Bounds on the magnetization of the Hubbard model on a chain with triangles, pentagons and four sites per cell at n = 1

Spin-½ electrons move on an infinite one-dimensional lattice with sites A, B, C and D in each cell. Each cell's bonds, with the far end's cell offset in brackets, are of four types:
  α: A–B, A–D, A–B(1), A–D(1)
  β: B–C, C–D
  γ: B–D
  δ: C–C(1)
Each site has four bonds.

  H = −Σ_bonds t T_ij + Σ_sites U d_i,

with T_ij = Σ_σ (c†_iσ c_jσ + h.c.), n_i = n_i↑ + n_i↓ and d_i = n_i↑ n_i↓. Here t = 1 and U = 6. There is n = 1 electron per site. Let m be twice the total Sᶻ per site, and e(m) the lowest energy per site at that m. How large can m be in a ground state, with and without a field term −b m?

Bounds are rounded outwards (lower ones down, upper ones up), the lines' intercepts down and trial values Φ up; a tiny safety margin can shift even round values. Percentages come from the printed numbers, and the percentage of saturation is rounded up.

Lower bounds come from Anderson's argument. In a symmetry-averaged state equivalent terms have equal means, so one cell of H − μ Σ n_i − 2bSᶻ has the same mean as any cluster operator h with the same total coefficient for each type of term. That mean is at least the lowest level of h over all particle numbers, or the sum of these if several clusters share h. The equivalent sites are B ~ D. The coefficients are optimized on the sites A0 B0 C0 D0 (I) and B0 C0 D0 C1 (II), and then on A0 B0 C0 D0 A1 B1 C1 D1, there with T_ij and S_i·S_j allowed on further pairs (S_i the spin at i), in 18 s a point. Sites are named by position, so B1 is site B of cell 1. Upper bounds are from matrix-product states of bond dimension up to 56. The gap between the two is given relative to the energy 0.574 that the lowest trial state gains over uncorrelated sites, filled at random so as to minimize just the on-site terms. These have energy 0.

At m = 1/4, with sites numbered from 1 as listed, the coefficients on four sites, at μ = 2.7 and b = 0.18, round to
  h on I = −4(T_12 + T_14)/2 − 1.41(T_23 + T_34)/2 − 0.99 T_24 + 6 d_1 + 12(d_2 + d_4)/2 − 0.08 d_3 − 2.7 n_1 − 5.37(n_2 + n_4)/2 + 0.04 n_3 − 0.36 Sᶻ_1 − 0.71(Sᶻ_2 + Sᶻ_4)/2 − 0.07 Sᶻ_3.
  h on II = −0.59(T_12 + T_23)/2 − 0.01 T_13 − T_24 + 4.31 d_2 + 1.77 d_4 − 0.03(n_1 + n_3)/2 − 1.99 n_2 − 0.75 n_4 − 0.01(Sᶻ_1 + Sᶻ_3)/2 − 0.2 Sᶻ_2 − 0.09 Sᶻ_4.
With 0, 1, 2, … electrons the lowest levels are about 0.00, −6.33, −10.96, −11.493, −11.496, −11.498, −8.55, −4.07, 1.86 on I; 0.00, −2.68, −3.848, −3.876, −3.884, −3.886, −3.886, −2.46, 0.54 on II. The proved minima give e ≥ [−11.4983 − 3.8863 + 2.7 × 4 + 0.18]/4 ≥ −1.102. A separate certificate, not shown, has less rounded coefficients, and its own minima over all particle numbers give −1.100.

At m = 5/6, the coefficients on four sites, at μ = 2.61 and b = 1.82, round to
  h on I = −4(T_12 + T_14)/2 − 0.97(T_23 + T_34)/2 − 1.13 T_24 + 6 d_1 + 11.12(d_2 + d_4)/2 − 0.42 d_3 − 2.61 n_1 − 4.36(n_2 + n_4)/2 + 0.24 n_3 − 3.64 Sᶻ_1 − 6.21(Sᶻ_2 + Sᶻ_4)/2 − 0.79 Sᶻ_3.
  h on II = −1.03(T_12 + T_23)/2 + 0.13 T_13 − T_24 + 0.88(d_1 + d_3)/2 + 4.99 d_2 + 1.43 d_4 − 0.86(n_1 + n_3)/2 − 2.22 n_2 − 0.63 n_4 − 1.07(Sᶻ_1 + Sᶻ_3)/2 − 1.82 Sᶻ_2 − 1.03 Sᶻ_4.
The levels are about 0.00, −7.52, −10.35, −12.049, −12.050, −12.043, −10.27, −4.21, 3.24 on I; 0.00, −3.69, −4.58, −5.41, −5.676, −5.60, −5.32, −4.29, −0.12 on II. The proved minima give e ≥ [−12.0501 − 5.6760 + 2.61 × 4 + 1.82 × 10/3]/4 ≥ −0.305. A separate certificate with less rounded coefficients gives −0.304.

The table's other lower bounds, including all those on 8 sites, come from separate certificates that are not shown. Unless stated otherwise, what follows uses the better lower bound in each row. Full polarization is m = 1. Each certificate holds at every m, as a line of slope b below e(m).
m | lower bound, 4 sites | lower bound, 8 sites | upper bound | gap | the better bound's line
0 | −1.119 | −0.739 | −0.574 | 29% | −0.739
1/4 | −1.100 | −0.727 | −0.540 | 33% | −0.792 + 0.26m
1/2 | −0.910 | −0.600 | −0.467 | 23% | −1.071 + 0.941m
2/3 | −0.608 | −0.437 | −0.345 | 16% | −1.101 + 0.996m
3/4 | −0.456 | −0.353 | −0.270 | 14% | −1.41 + 1.409m
5/6 | −0.304 | −0.235 | −0.185 | 8.7% | −1.41 + 1.409m
The fully polarized state is a single product state, with e(1) = 0 exactly.

Without a field, no line may lie above a trial energy at the ground state's m. Here the state with m = 0 reaches −0.574, so m ≤ (−0.574 + 1.071)/0.941 ≤ 0.53. That is 53% of saturation at most. By convexity and spin reversal e(0) is the minimum, so full polarization costs at least 0.000 + 0.574 = 0.574 and at most 0.000 + 0.739 = 0.739 per site. To beat the state with m = 5/6, saturation needs b ≥ (0.000 + 0.185)/(1/6) ≥ 1.110.

In a field, m minimizes e − bm. A line a + sm and a trial value Φ of e − bm then require a + (s − b)m ≤ Φ.
  At b = 0.3 the state with m = 1/2 reaches −0.617, so m ≤ (−0.617 + 1.101)/(0.996 − 0.3) ≤ 0.70.
  At b = 0.6 the state with m = 1/2 reaches −0.767, so m ≥ (−0.767 + 0.739)/(0 − 0.6) ≥ 0.04 and m ≤ (−0.767 + 1.410)/(1.409 − 0.6) ≤ 0.80.
  At b = 0.8 the state with m = 2/3 reaches −0.878, so m ≥ (−0.878 + 0.739)/(0 − 0.8) ≥ 0.17 and m ≤ (−0.878 + 1.410)/(1.409 − 0.8) ≤ 0.88.
  At b = 1.1 the state with m = 5/6 reaches −1.101, so m ≥ (−1.101 + 0.792)/(0.26 − 1.1) ≥ 0.36.

Convexity also brackets the field that holds a given m between chords (lower limits under 0.01 are left out):
  m = 1/4: b ≤ (−0.270 + 0.727)/0.5 ≤ 0.92
  m = 1/2: b ≤ (0.000 + 0.600)/0.5 ≤ 1.20
  m = 2/3: b ≥ (−0.437 + 0.540)/(5/12) ≥ 0.24 and b ≤ (0.000 + 0.437)/(1/3) ≤ 1.32
  m = 3/4: b ≥ (−0.353 + 0.467)/0.25 ≥ 0.45 and b ≤ (0.000 + 0.353)/0.25 ≤ 1.42
  m = 5/6: b ≥ (−0.235 + 0.467)/(1/3) ≥ 0.69 and b ≤ (0.000 + 0.235)/(1/6) ≤ 1.41